Testing the harmonic approximation for a quadratic-plus-quartic potential in five dimensions

(a) A particle in five dimensions has H = −∇² + V with V = r⁴/4 + r²/2 (ħ²/2m = 1). E₀ is its lowest energy with angular momentum ℓ = 2. Let C be the estimate of E₀ from the harmonic approximation at the minimum of V. Prove or refute the claim E₀ ≥ C.
(b) As in (a), with ℓ = 3.

Bounds are rounded outwards (lower ones down, upper ones up), and in the proof C is rounded towards E₀. Gaps and percentages come from the rounded numbers as printed.

(a) Writing ψ = r²Yf(r), with Y a spherical harmonic, makes f a radial function in 9 dimensions, with ∇²f = f″ + 8f′/r and weight r⁸.

V is least at r = 0, where V ≈ (1/2)r², a 9-dimensional oscillator. So C = 9√(1/2) = 9√2/2 < 6.3640.

For real W(r), integrating ‖f′ + Wf‖² by parts gives H = A†A + U, with A = d/dr + W and U = V + div W − W², where div W = W′ + 8W/r (it is enough to treat f that vanish near r = 0). As A†A ≥ 0, E₀ ≥ inf U, and a number lies under U if the difference can be written with no negative term. With W = ar, U = r⁴/4 + (1/2 − a²)r² + 9a, and inf U is largest near a = 1.44. For W = 3r/2,
  div W = 27/2 and W² = 9r²/4
  U = r⁴/4 − 7r²/4 + 27/2
  U − 52/5 = r⁴/4 − 7r²/4 + 31/10 = (1/4)(r² − 7/2)² + 3/80 ≥ 0
so E₀ ≥ 52/5 = 10.4. That exceeds C, so the claim is true here.

Upper bound. The mean energy of any trial state is at least E₀. The state f = e^(−ar²/2) has ⟨rⁿ⁺²⟩/⟨rⁿ⟩ = (n + 9)/(2a), and kinetic energy 9a/2. So ⟨H⟩ = 9a/2 + 99/(16a²) + 9/(4a), which has a minimum near a = 1.52, and a = 3/2 gives E₀ ≤ 27/4 + 11/4 + 3/2 = 11.

A more flexible state does better. Take f = (1 + r²/2)φ with φ = e^(−15r²/16), so that f′/φ = −15r³/16 − 7r/8. Averaging over the normalized φ², ⟨rⁿ⁺²⟩/⟨rⁿ⟩ = 4(n + 9)/15, so ⟨r²⟩ = 12/5, ⟨r⁴⟩ = 176/25, ⟨r⁶⟩ = 9152/375 and ⟨r⁸⟩ = 36608/375. Then
  norm = ⟨r⁴/4 + r² + 1⟩ = 44/25 + 12/5 + 1 = 129/25
  kinetic = ⟨225r⁶/256 + 105r⁴/64 + 49r²/64⟩ = 429/20 + 231/20 + 147/80 = 2787/80
  potential = ⟨r⁸/16 + 3r⁶/8 + 3r⁴/4 + r²/2⟩ = 2288/375 + 1144/125 + 132/25 + 6/5 = 326/15
and E₀ ≤ (2787/80 + 326/15)/(129/25) = 67885/6192 < 10.9634.

So 10.4000 ≤ E₀ ≤ 10.9634, a gap of 5.1% of the height above the bottom of the well. Numerically (uncertified) E₀ ≈ 10.95973. On the same scale the lower bound misses it by 5.1%, and the upper bounds 11.0000 and 10.9634 by 0.37% and 0.033%. C ≈ 6.36396 lies below the numerical E₀ by 42% of that scale.

(b) Writing ψ = r³Yf(r), with Y a spherical harmonic, makes f a radial function in 11 dimensions, with ∇²f = f″ + 10f′/r and weight r¹⁰.

V is least at r = 0, where V ≈ (1/2)r², an 11-dimensional oscillator. So C = 11√(1/2) = 11√2/2 < 7.779.

For real W(r), integrating ‖f′ + Wf‖² by parts gives H = A†A + U, with A = d/dr + W and U = V + div W − W², where div W = W′ + 10W/r (it is enough to treat f that vanish near r = 0). With W = ar, U = r⁴/4 + (1/2 − a²)r² + 11a, and inf U is largest near a = 1.52. For W = 3r/2,
  div W = 33/2 and W² = 9r²/4
  U = r⁴/4 − 7r²/4 + 33/2
  U − 67/5 = r⁴/4 − 7r²/4 + 31/10 = (1/4)(r² − 7/2)² + 3/80 ≥ 0
so E₀ ≥ 67/5 = 13.4. That exceeds C, so the claim is true here.

Upper bound. Take f = φ = √r·e^(−7r²/8), so that f′/φ = 1/(2r) − 7r/4. Averaging over the normalized φ², ⟨rⁿ⁺²⟩/⟨rⁿ⟩ = 2(n + 12)/7, so ⟨1/r²⟩ = 7/20, ⟨r²⟩ = 24/7 and ⟨r⁴⟩ = 96/7. Then
  kinetic = ⟨49r²/16 − 7/4 + 1/(4r²)⟩ = 21/2 − 7/4 + 7/80 = 707/80
  potential = ⟨r⁴/4 + r²/2⟩ = 24/7 + 12/7 = 36/7
and E₀ ≤ 707/80 + 36/7 = 7829/560 < 13.981.

So 13.400 ≤ E₀ ≤ 13.981, a gap of 4.2% of the height above the bottom of the well. Numerically (uncertified) E₀ ≈ 13.9656. On the same scale the lower bound misses it by 4.0%, and the upper by 0.11%. C ≈ 7.7782 lies below the numerical E₀ by 44% of that scale.